Limits on short-range order in an alloy on the centred rectangular lattice

The infinite centred rectangular lattice consists of the integer points (x, y) with x + y even, with metric R² = x² + 2y². A fraction θ of the sites hold solute atoms (n = 1), and the rest host atoms (n = 0). Each symmetry class of pairs has a mean P = ⟨nᵢnⱼ⟩ and a Warren–Cowley parameter α = (P − θ²)/(θ − θ²).

class | R² | example | pairs per site
1 | 3 | (0,0) to (1,1) | 2
2 | 4 | (0,0) to (2,0) | 1
4 | 11 | (0,0) to (3,1) | 2

Bound α₄ from both sides, over all arrangements with (θ, α₁, α₂) = (1/4, 0.2, 0.75), (1/2, −0.8, 0.6), (1/2, 0.7, 0.5), (2/5, 0.5, 0.5), (1/2, 0.05, −0.15), (1/3, −0.3, −0.5), (1/4, −0.3, 0.3) or (2/5, 0.15, −0.6).

An inequality that holds in every state of a small cluster can be averaged over all the cluster's symmetry images. That makes it a linear constraint on the moments (θ, P₁, P₂, P₄) in any configuration, periodic or not. Below, a, b, c, … are the values on a cluster's sites, in order, and brackets give the classes of their pairs. Coexisting domains of periodic structures attain any weighted mean of their moments.

For (1/4, 0.2, 0.75), P = (1 + 3α)/16.
Trivially P₁ ≥ 0, so α₁ ≥ −1/3. Let I be solute atoms only at (0,0), with periods (2,2), (2,−2) (4-site cell), with moments (1/4, 0, 0, 0). Pure I attains it.
On the pair a (0,0), b (1,1) [in class 1], L₁ = ⟨b(1−a)⟩ = θ − P₁ ≥ 0.
P₁ = θ − L₁ ≤ 1/4, so α₁ ≤ 1. Let II be the pure host, with moments (0, 0, 0, 0). Let III be the pure solute, with moments (1, 1, 1, 1). The mixture (3/4) II + (1/4) III attains it.

Now fix α₁ = 0.2, so that P₁ = 1/10.
Trivially P₂ ≥ 0, so α₂ ≥ −1/3. Let IV be solute atoms only where x ≡ 0 mod 3 (3-site cell), with moments (1/3, 0, 0, 1/3). Let V be solute atoms only where x ≡ 0, 1 mod 5 (5-site cell), with moments (2/5, 1/5, 0, 0). The mixture (7/20) II + (3/20) IV + (1/2) V attains it.
On (0,0), (2,0) [in class 2], L₂ = ⟨b(1−a)⟩ = θ − P₂ ≥ 0.
P₂ = θ − L₂ ≤ 1/4, so α₂ ≤ 1. Let VI be solute atoms only where x ≡ 0 mod 2 (2-site cell), with moments (1/2, 0, 1/2, 0). The mixture (3/5) II + (3/10) VI + (1/10) III attains it.

Now fix α₂ = 0.75, so that P₁ = 1/10 and P₂ = 13/64.
On the triangle a (−2,0), b (0,0), c (1,1) [bc in class 1; ab in 2; ac in 4], the integer N = a−b+c has ⟨N⟩ = θ and ⟨N²⟩ = 3θ − 2P₁ − 2P₂ + 2P₄, so N(N−1) ≥ 0 gives L₃ = θ − P₁ − P₂ + P₄ ≥ 0.
P₄ = P₁ + P₂ + L₃ − θ ≥ 17/320, so α₄ ≥ −1/20. Let VII be solute atoms only where x ≡ 0, 1, 2 mod 6 (6-site cell), with moments (1/2, 1/3, 1/6, 0). The mixture (177/320) II + (81/320) VI + (9/64) VII + (17/320) III attains it.
On the sites of L₃, (b+c−a)(b+c−a−1) ≥ 0 gives L₄ = θ + P₁ − P₂ − P₄ ≥ 0.
P₄ = θ + P₁ − P₂ − L₄ ≤ 47/320, so α₄ ≤ 9/20. Let VIII be host atoms only where x ≡ 0 mod 3 (3-site cell), with moments (2/3, 1/3, 1/3, 2/3). The mixture (3/5) II + (33/160) VI + (9/64) VIII + (17/320) III attains it. These bounds on α₄ span 38% of a lone pair's range, −1/3 to 1.

For (1/2, −0.8, 0.6), P = (1 + α)/4, so P₁ = 1/20 and P₂ = 2/5.
On the sites of L₃, (a+b+c−1)(a+b+c−2) ≥ 0 gives L₅ = 1 − 3θ + P₁ + P₂ + P₄ ≥ 0.
P₄ = 3θ + L₅ − 1 − P₁ − P₂ ≥ 1/20, so α₄ ≥ −4/5. Let IX be solute atoms only where x − y ≡ 0 mod 4 (2-site cell), with moments (1/2, 1/4, 0, 1/4). The mixture (4/5) VI + (1/5) IX attains it.
P₄ = θ + P₁ − P₂ − L₄ ≤ 3/20, so α₄ ≤ −2/5. The mixture (3/20) IV + (7/10) VI + (3/20) VIII attains it. These bounds on α₄ span 20% of a lone pair's range, −1 to 1. They rule out α₄ = 0.

For (1/2, 0.7, 0.5), P = (1 + α)/4, so P₁ = 17/40 and P₂ = 3/8.
P₄ = P₁ + P₂ + L₃ − θ ≥ 3/10, so α₄ ≥ 1/5. The mixture (3/10) II + (1/40) VI + (3/8) VII + (3/10) III attains it.
On the sites of L₃, (a+b−c)(a+b−c−1) ≥ 0 gives L₆ = θ − P₁ + P₂ − P₄ ≥ 0.
P₄ = θ − P₁ + P₂ − L₆ ≤ 9/20, so α₄ ≤ 4/5. The mixture (3/8) II + (1/5) IX + (3/40) VIII + (7/20) III attains it. These bounds on α₄ span 30% of a lone pair's range, −1 to 1. They rule out α₄ = 0.

For (2/5, 0.5, 0.5), P = (4 + 6α)/25, so P₁ = 7/25 and P₂ = 7/25.
P₄ = P₁ + P₂ + L₃ − θ ≥ 4/25, so α₄ ≥ 0. The mixture (9/25) II + (3/25) VI + (9/25) VII + (4/25) III attains it.
P₄ = θ + P₁ − P₂ − L₄ ≤ 2/5, so α₄ ≤ 1. The mixture (12/25) II + (9/25) VIII + (4/25) III attains it. These bounds on α₄ span 60% of a lone pair's range, −2/3 to 1.

For (1/2, 0.05, −0.15), P = (1 + α)/4, so P₁ = 21/80 and P₂ = 17/80.
P₄ = 3θ + L₅ − 1 − P₁ − P₂ ≥ 1/40, so α₄ ≥ −9/10. The mixture (3/16) VI + (1/10) IX + (57/80) VII attains it.
P₄ = θ − P₁ + P₂ − L₆ ≤ 9/20, so α₄ ≤ 4/5. The mixture (17/80) II + (1/5) IX + (9/16) VIII + (1/40) III attains it. These bounds on α₄ span 85% of a lone pair's range, −1 to 1.

For (1/3, −0.3, −0.5), P = (1 + 2α)/9, so P₁ = 2/45 and P₂ = 0.
On the parallelogram a (0,0), b (2,0), c (−1,1), d (1,1) [ac, ad, bd in 1; ab, cd in 2; bc in 4], N = a+b+c+d has ⟨N⟩ = 4θ and ⟨N²⟩ = 4θ + 6P₁ + 4P₂ + 2P₄, so (N−1)(N−2) ≥ 0 gives L₇ = 1 − 4θ + 3P₁ + 2P₂ + P₄ ≥ 0.
P₄ = 4θ + L₇ − 1 − 3P₁ − 2P₂ ≥ 1/5, so α₄ ≥ 2/5. The mixture (8/45) I + (3/5) IV + (2/9) V attains it.
P₄ = θ − P₁ + P₂ − L₆ ≤ 13/45, so α₄ ≤ 4/5. The mixture (4/45) II + (11/15) IV + (8/45) IX attains it. These bounds on α₄ span 27% of a lone pair's range, −1/2 to 1. They rule out α₄ = 0.

For (1/4, −0.3, 0.3), P = (1 + 3α)/16, so P₁ = 1/160 and P₂ = 19/160.
Trivially P₄ ≥ 0, so α₄ ≥ −1/3. The mixture (1/4) II + (1/2) I + (37/160) VI + (3/160) VII attains it.
P₄ = θ + P₁ − P₂ − L₄ ≤ 11/80, so α₄ ≤ 2/5. The mixture (61/160) II + (3/8) IV + (9/40) VI + (3/160) VIII attains it. These bounds on α₄ span 55% of a lone pair's range, −1/3 to 1.

For (2/5, 0.15, −0.6), P = (4 + 6α)/25, so P₁ = 49/250 and P₂ = 2/125.
Trivially P₄ ≥ 0, so α₄ ≥ −2/3. The mixture (6/125) I + (22/25) V + (3/250) VI + (3/50) VII attains it.
P₄ = θ − P₁ + P₂ − L₆ ≤ 11/50, so α₄ ≤ 1/4. The mixture (26/125) II + (3/125) IV + (18/25) IX + (6/125) VIII attains it. These bounds on α₄ span 55% of a lone pair's range, −2/3 to 1.

The searches whose results were kept took under 0.01 s, with candidate clusters and inequalities already listed.